A Delsarte–Yudin test of an extended cyclic code of length 22 and dimension 7 over GF(2) as a ground state of −ln r on S²¹

N = 128 classical particles lie on the unit sphere in ℝ²², and r is the chord between two. The energy E sums −ln r over all 8128 pairs, and E₀ is its minimum. The candidate is the sequences of length 21 over GF(2) that obey the linear recurrence with characteristic polynomial z⁷ + z⁶ + z⁵ + z⁴ + z³ + 1, each followed by its sum, with each symbol replaced by ±1 and the whole vector normalized.

Bounds are rounded outwards (lower ones down, upper ones up). Unlike other decimals, differences from a bound (also as percentages) use its printed value.

Words that differ in w places have the inner product 1 − (1/11)w. The code is linear, and listing it gives each word's partners as 21 at w = 8, 42 at w = 10, 42 at w = 12, 21 at w = 14, 1 at w = 22.

With t = x·y = 1 − r²/2, a pair has f(t) = −½ ln(2 − 2t). The zonal polynomials of S²¹ are P₁ = t, P₂ = (22t² − 1)/21, P₃ = (8t³ − t)/7, P₄ = (208t⁴ − 48t² + 1)/161, … Decimals are calculated from unrounded values, and then rounded.
t | partners n | f | P₂ | P₃ | P₄
−1 | 1 | −0.6931472 | 1 | −1 | 1
−3/11 | 21 | −0.4671546 | 1/33 | 21/1331 | −2969/336743
−1/11 | 42 | −0.3900793 | −3/77 | 113/9317 | 9041/2357201
1/11 | 42 | −0.2989185 | −3/77 | −113/9317 | 9041/2357201
3/11 | 21 | −0.1873467 | 1/33 | −21/1331 | −2969/336743
So E/N = ½ Σ n f = −21.68779. The candidate's structure factors S_k = 1 + Σ n P_k are S₁ = 0, S₂ = 0, S₃ = 0, S₄ = 657280/336743, so it's a 3-design. Any configuration's S_k are sums of squares, and for h = Σ c_k P_k,
2E/N = 128c₀ − h(1) + Σ n (f − h) + Σ_(k≥1) c_k S_k.
A bound needs h ≤ f and c₁, c₂, … ≥ 0.

In an ideal 3-design, the 127 partners would have Σt = −1, Σt² = 53/11, Σt³ = −1. Gauss quadrature puts them at the roots of 55t² + 11t − 2, that is at −0.3153, 0.1153, with weights 36.33, 90.67. Let h touch f nearby. The divided differences of f at −1/3, −1/3, 1/7, 1/7 are
order 0: −0.4904146, −0.4904146, −0.2694983, −0.2694983
order 1: 0.375, 0.4639244, 0.5833333
order 2: 0.1867412, 0.2507588
order 3: 0.1344369
Newton's products expand as
t + 1/3 = 1/3 + P₁
(t + 1/3)² = 31/198 + (2/3) P₁ + (21/22) P₂
(t + 1/3)²(t − 1/7) = 1/126 + (71/504) P₁ + (1/2) P₂ + (7/8) P₃
So h = −0.3351104 + 0.5184327 P₁ + 0.2454714 P₂ + 0.1176323 P₃. The slack f − h = (t + 1/3)²(t − 1/7)² f⁽⁴⁾(ξ)/24 is nonnegative, like every derivative of f. Hence E₀/N ≥ (128c₀ − h(1))/2 ≈ (128 × (−0.3351104) − 0.546426)/2, and
−21.7203 ≤ E₀/N ≤ −21.6877.

These bounds differ by 0.0326, which is 7.2% of the 0.454 saved over random positions. Of the slack, 50.1% comes from t = −1, 1.7% from t = −3/11, 19.3% from t = −1/11, 3.4% from t = 1/11 and 25.5% from t = 3/11. The candidate is not a ground state: numerical descent reaches a verified E/N ≤ −21.7130, which is below the candidate's E/N by 0.0252, or 77% of the gap. So −21.7203 ≤ E₀/N ≤ −21.7130.

Lower degrees give −22.26 (degree 1, contacts at −0.008) and −21.89 (degree 2, contacts at −1, 0.03).